Smearing bounds for a quantum plasma of three species

Point charges Z fill space on a rigid background of charge density −3/(4πr_s³), with Coulomb forces, in Hartree units. We bound the ground-state energy per particle, ε, at r_s = 0.015, 0.08, 1.5 and 6.

Species | Fixed share | Z | Mass | Statistics
A | 0.1 | 1 | 1 | Fermi, two flavours
B | 0.6 | 2 | 2 | Bose
C | 0.3 | 5 | 8 | Bose

Bounds are rounded outwards (lower ones down, upper ones up) unless marked "about", and each species' trial energy is rounded up. Gaps come from the printed numbers.

Following Lieb and Narnhofer, smear each charge over a radius R, with a share Q(y) of it within yR. By Newton's theorem that lowers the repulsion, and with the self-energies Z²α/R added the electrostatic energy is positive. Here α = (1 + ∫₀¹Q²/y² dy)/2. The background costs ZβR²/(2r_s³) more, with β = ∫₀¹y² dQ. The best R = r_s∛(Zα/β) bounds the potential energy by −cZ^(5/3)/r_s, where c = (3/2)∛(α²β).

(a) The density ∝ (1 − y²)³/y has Q = 4y² − 6y⁴ + 4y⁶ − y⁸, so Q²/y² = 16y² − 48y⁴ + 68y⁶ − 56y⁸ + 28y¹⁰ − 8y¹² + y¹⁴. Then 2α = 1 + 16/3 − 48/5 + 68/7 − 56/9 + 28/11 − 8/13 + 1/15 = 100096/45045, and β = 2 − 4 + 3 − 4/5 = 1/5. So ∛(α/β) = 1.771 and c ≤ 0.9411.

(b) The density ∝ (1 + 4y²)(1 − y³)/y² has Q = (12/17)y + (16/17)y³ − (3/17)y⁴ − (8/17)y⁶, so Q²/y² = 144/289 + (384/289)y² − (72/289)y³ + (256/289)y⁴ − (288/289)y⁵ + (9/289)y⁶ − (256/289)y⁷ + (48/289)y⁸ + (64/289)y¹⁰. Then 2α = 1 + 144/289 + 128/289 − 18/289 + 256/1445 − 48/289 + 9/2023 − 32/289 + 16/867 + 64/3179 = 608266/333795, and β = 4/17 + 48/85 − 2/17 − 6/17 = 28/85. So ∛(α/β) = 1.404 and c ≤ 0.9737.

(c) The density ∝ y²(1 + y²)(1 − y³) has Q = (56/33)y⁵ + (40/33)y⁷ − (35/33)y⁸ − (28/33)y¹⁰, so Q²/y² = (3136/1089)y⁸ + (4480/1089)y¹⁰ − (3920/1089)y¹¹ + (1600/1089)y¹² − (5936/1089)y¹³ + (1225/1089)y¹⁴ − (2240/1089)y¹⁵ + (1960/1089)y¹⁶ + (784/1089)y¹⁸. Then 2α = 1 + 3136/9801 + 4480/11979 − 980/3267 + 1600/14157 − 424/1089 + 245/3267 − 140/1089 + 1960/18513 + 784/20691 = 546792880/452698389, and β = 40/33 + 280/297 − 28/33 − 70/99 = 178/297. So ∛(α/β) = 1.003 and c ≤ 0.9036.

The uniform ball has α = β = 3/5 and c = 9/10, the best of these. Here ⟨Z^(5/3)⟩ = 0.1 + 0.6 × 3.1748 + 0.3 × 14.620 = 6.3909, which one radius for all would raise to ∛(⟨Z²⟩²⟨Z⟩) = ∛(10² × 2.8) = 6.5421. Ideal Fermi seas bound the kinetic energy by (0.1 × 0.11983)/r_s² = 0.011983/r_s². From above, fermions take the best of a Fermi sea, a polarized one and a polarized determinant of Gaussians on a bcc lattice while bosons take a Bogoliubov state or a bcc crystal of Gaussians. The species are either mixed but independent, or apart in neutral domains, and the table has each one's energy per particle.

r_s | 0.015 | 0.08 | 1.5 | 6
ε ≥, uniform balls of one radius | −339.3 | −71.73 | −3.920 | −0.9810
ε ≥, (a) | −347.8 | −73.31 | −4.005 | −1.0021
ε ≥, (b) | −361.6 | −75.92 | −4.144 | −1.0369
ε ≥, (c) | −331.8 | −70.32 | −3.845 | −0.9622
ε ≥, uniform balls with R ∝ ∛Z | −330.2 | −70.03 | −3.830 | −0.9584
A mixed | 522.6 (sea) | 16.84 (sea) | −0.047 (sea) | −0.0299 (crystal)
B mixed | −37.0 (Bogoliubov) | −8.86 (Bogoliubov) | −0.894 (crystal) | −0.2904 (crystal)
C mixed | −267.4 (Bogoliubov) | −94.62 (crystal) | −6.618 (crystal) | −1.7135 (crystal)
ε ≤, mixed | −50.1 | −32.01 | −2.526 | −0.6912
A apart | 4880.4 (sea) | 166.93 (sea) | 0.186 (sea) | −0.0474 (polarized)
B apart | −46.6 (Bogoliubov) | −11.36 (Bogoliubov) | −1.082 (crystal) | −0.3719 (crystal)
C apart | −326.2 (Bogoliubov) | −111.11 (crystal) | −8.086 (crystal) | −2.1023 (crystal)
ε ≤, apart | 362.3 | −23.45 | −3.056 | −0.8585
best gap/(0.9⟨Z^(5/3)⟩/r_s) | 73% | 53% | 20% | 10%

With each species in its own neutral domain, the kinetic bound becomes about 0.11050/r_s², so ε ≥ 107.6 at r_s = 0.015. That exceeds the upper bound, so there they don't separate in that way.